Weighted clusters for the spin-1/2 XY model on a modulated diamond lattice, J = (0.5, 1), Δ = 0

Spins 1/2 sit on an infinite diamond lattice with a periodic pattern of couplings. Its 3D cell has six sites (A1 to A4, B1, B2), and A2(0,−1,0) is A2 shifted by (0,−1,0) cells. Each cell's twelve bonds form two symmetry classes:
class 1, J₁ = 0.5: A1–A2, A1–A2(0,−1,0), A3–A4, A3–A4(1,0,0) (making chains)
class 2, J₂ = 1: A1–B1, A1–B1(−1,0,0), A2–B2(0,0,−1), A2–B2(−1,0,−1), A3–B1, A3–B1(0,1,0), A4–B2, A4–B2(0,1,0) (making sheets)
H = Σ J (SˣᵢSˣⱼ + SʸᵢSʸⱼ + Δ SᶻᵢSᶻⱼ) counts each bond once, with Δ = 0 and ħ = 1. Bound the ground-state energy per site, e.

Bounds are rounded outwards (lower ones down, upper ones up). Unless stated otherwise, gaps and percentages come from the printed numbers.

Let t₁, t₂ be the means of ⟨SˣSˣ + SʸSʸ⟩ over each class and z₁, z₂ those of ⟨SᶻSᶻ⟩ over each class. Then e = (1/3)t₁ + (4/3)t₂. One bond splits by its total Sᶻ, with levels −0.25, 0.25, 0 in class 1; −0.5, 0.5, 0 in class 2. Term by term, e ≥ −(2/3) × 0.25 − (4/3) × 0.5 > −0.8334.

Any state bounds e from above. These repeat a unit along the given cell vectors, perhaps with commuting or disjoint gates on top, so that interval arithmetic can evaluate them on the infinite lattice.
optimized unit | repeated by | e ≤
six unentangled spins | (1,0,0) (0,1,0) (0,0,1) | −0.4166
six spins with 12 commuting gates exp(−iθSᶻSᶻ), one a bond, in local axes | (1,0,0) (0,1,0) (0,0,1) | −0.4520
two 12-site clusters | (2,0,0) (1,0,1) (0,2,0) | −0.4421
two 12-site clusters joined by six 4-site gates | (2,0,0) (1,0,1) (0,2,0) | −0.4522

For Anderson's cluster bound, spread one cell's total couplings, 2 for t₁, 8 for t₂, 0 for z₁ and 0 for z₂, over the matching terms in a cluster, to make an operator W. Averaged over its symmetry copies, ⟨W⟩ = 6e in the ground state, so e ≥ λ/6 for its lowest eigenvalue λ. The weights can be tuned, and other terms added with weights that cancel over equivalent places, since neither changes that average. These are six of 50 clusters tried with tuned weights, each the best trade-off of bound and simplicity in its size range, except IV, picked as a weaker contrast:
I, a class-2 bond with four of its six neighbours: A1, B1, A2, A2(0,−1,0), A3, A3(0,−1,0)
II, B1 with its four neighbours and three further sites: B1, A1, A1(1,0,0), A3, A3(0,−1,0), B1(−1,0,0), A2, A2(0,−1,0)
III, a class-2 bond with its six neighbours and two further sites: A1, B1, A1(1,0,0), B1(−1,0,0), A2, A2(0,−1,0), A3, A3(0,−1,0), A3(−1,0,0), A3(−1,−1,0)
IV, A1 with two of its four neighbours and seven further sites: A1, A2, A2(0,−1,0), B2(0,0,−1), B2(−1,0,−1), B2(0,−1,−1), B2(−1,−1,−1), A4(0,−1,−1), A4(−1,−1,−1), A3(−1,−1,−1)
V, A1 with its four neighbours and six further sites: A1, A2, A2(0,−1,0), B1, B1(−1,0,0), A1(1,0,0), A1(−1,0,0), A3, A3(−1,0,0), A3(0,−1,0), A3(−1,−1,0)
VI, A1 with its four neighbours and nine further sites: A1, A2(0,−1,0), A2, B1, B1(−1,0,0), A1(0,−1,0), A1(1,0,0), A1(−1,0,0), A3(0,−1,0), A3(−1,−1,0), A3, A3(−1,0,0), B2(0,−1,−1), B2(−1,−1,−1)

The table has certified lower bounds on e, with the number of free weights in brackets. The gap is from a row's best bound to the best trial state's energy, relative to that energy's magnitude, 0.4522.
cluster | sites | bonds by class | equal weights | tuned weights | added pair terms | added four-site terms | gap | seconds
I | 6 | 2+3 | −0.5266 | −0.5226 (2) | none free | none free | 16% | 0.2
II | 8 | 2+5 | −0.5047 | −0.4903 (6) | −0.4898 (12) | −0.4898 (42) | 8.3% | 0.5
III | 10 | 2+7 | −0.5050 | −0.4859 (8) | −0.4815 (26) | not run | 6.5% | 0.8
IV | 10 | 4+8 | −0.5106 | none free | none free | none free | 13% | 0.1
V | 11 | 2+8 | −0.4967 | −0.4804 (4) | −0.4764 (10) | not run | 5.4% | 0.7
VI | 14 | 3+10 | −0.4964 | −0.4758 (12) | −0.4699 (56) | not run | 3.9% | 19
On VI, tuned weights close 47% of the gap from −0.4964 and added pair terms 13%. The 8 sites of II beat the 10 of IV by 0.0208.

Number the sites of VI from 1 to 14. Each row's terms share its weight evenly.
for | terms | equal weight | mean in a ground state of that W | tuned weight
t₁ | 1–2 | 2/3 | −0.210 | 1.8
t₁ | 1–3 | 2/3 | −0.345 | 0.1
t₁ | 2–6 | 2/3 | −0.308 | 0.1
t₂ | 1–4, 1–5 | 1.6 | −0.227 | 5.2
t₂ | 2–13, 2–14 | 1.6 | −0.325 | 0.2
t₂ | 4–7, 5–8 | 1.6 | −0.317 | 0.8
t₂ | 4–9, 5–10 | 1.6 | −0.317 | 0.9
t₂ | 4–11, 5–12 | 1.6 | −0.317 | 0.9
z₁ | 1–2 | 0 | −0.025 | −1
z₁ | 1–3 | 0 | −0.099 | 0.8
z₁ | 2–6 | 0 | −0.061 | 0.2
z₂ | 1–4, 1–5 | 0 | −0.031 | −2.4
z₂ | 2–13, 2–14 | 0 | −0.077 | 0.5
z₂ | 4–7, 5–8 | 0 | −0.070 | 0.7
z₂ | 4–9, 5–10 | 0 | −0.070 | 0.6
z₂ | 4–11, 5–12 | 0 | −0.070 | 0.6
Equal weights let t₂ be −0.325 on 2–13 but −0.227 on the equivalent 1–4. Tuning gives these two terms the weights 0.10 and 2.6, and both means become −0.289 in a mixture of the tuned W's lowest states. For total Sᶻ = 0, 1, 2, 3, 4, W's lowest levels are −2.8548, −2.8535, −2.8365, −2.7799, −2.6479, and no other sector goes below the least of them. With these rounded weights, interval Cholesky factorization proves W ≥ −2.8548, so e ≥ −0.4758.

That optimum still tells apart operators that the lattice makes equivalent. Added terms equalize the sets (a), (b) and (c) in turn, each the best of up to four tried, using eleven of the 44 further free weights.
set | added terms | mean just before its turn | weight
(a) | SˣSˣ + SʸSʸ on 1–13, 1–14 | 0.236 | −0.44
(a) | SˣSˣ + SʸSʸ on 2–4, 2–5 | 0.243 | 0.17
(a) | SˣSˣ + SʸSʸ on 3–4, 3–5 | 0.237 | −0.1
(a) | SˣSˣ + SʸSʸ on 6–13, 6–14 | 0.258 | 0.26
(a) | SˣSˣ + SʸSʸ on 7–13, 8–14 | 0.264 | 0.11
(b) | Sᶻ₁Sᶻ₉, Sᶻ₁Sᶻ₁₀ | −0.009 | 0.23
(b) | Sᶻ₁Sᶻ₁₁, Sᶻ₁Sᶻ₁₂ | −0.009 | 0.25
(b) | Sᶻ₆Sᶻ₉, Sᶻ₆Sᶻ₁₀ | −0.029 | −0.16
(b) | Sᶻ₇Sᶻ₉, Sᶻ₈Sᶻ₁₀ | −0.013 | −0.24
(b) | Sᶻ₇Sᶻ₁₁, Sᶻ₈Sᶻ₁₂ | −0.013 | −0.08
(c) | SˣSˣ + SʸSʸ on 1–6 | 0.232 | −0.21
(c) | SˣSˣ + SʸSʸ on 2–3 | 0.252 | 0.1
(c) | SˣSˣ + SʸSʸ on 9–10 | 0.264 | 0.08
(c) | SˣSˣ + SʸSʸ on 11–12 | 0.259 | 0.03
The 16 earlier weights are now 1.53, 0.05, 0.42, 4.98, 0.12, 1.38, 1.01, 0.51, −0.68, 0.99, −0.31, −1.79, 0.45, −0.08, 0.37, 1.05. With this rounding, W ≥ −2.8460, so e ≥ −0.4744, a gain of 0.0014. With unrounded weights, the three steps bring 54%, 18% and 28% of the gain. The table's −0.4699 comes from a separate certificate, with all 56 free weights tuned to seven decimals.

The best lower bound is the table's entry for VI with added pair terms, whose certificate isn't printed. So −0.4699 ≤ e ≤ −0.4522, which is 0.0356 to 0.0533 below the unentangled state's −0.4166. Quantum Monte Carlo on 1536 sites at temperature 1/40 gives an uncertified −0.4567 ± 0.0001, 75% of the way from the lower bound to the upper.
uncertified mean | optimum of cluster VI | best trial state | difference × coefficient in e
t₁ | −0.2655 | −0.2367 | 0.0096
t₂ | −0.2860 | −0.2800 | 0.0080
z₁ | −0.0323 | −0.0091 | 0.0000
z₂ | −0.0502 | −0.0465 | 0.0000
The last column adds up to 0.0176, which differs from cluster VI's gap of 0.0177 owing to rounding.

Retuning cluster V, without added terms, at other values of Δ gives these bounds, beside its uncertified means:
Δ | e ≥ | t₁ | t₂ | z₁ | z₂
−0.6 | −0.4363 | −0.28 | −0.28 | −0.03 | −0.04
−0.4 | −0.4491 | −0.29 | −0.29 | −0.04 | −0.04
−0.2 | −0.4638 | −0.29 | −0.29 | −0.04 | −0.05
0.2 | −0.4992 | −0.29 | −0.29 | −0.05 | −0.06
0.4 | −0.5203 | −0.28 | −0.29 | −0.06 | −0.07
0.8 | −0.5709 | −0.27 | −0.27 | −0.08 | −0.09
Used as a trial state at another Δ, the original ground state has energy e + ((1/3)z₁ + (4/3)z₂)(Δ), which can't be below that row's bound. Since e ≤ −0.4522, Δ = 0.8 gives (1/3)z₁ + (4/3)z₂ ≥ (−0.5709 + 0.4522)/0.8 ≥ −0.149 and Δ = −0.6 gives (1/3)z₁ + (4/3)z₂ ≤ (−0.4363 + 0.4522)/(−0.6) ≤ −0.026.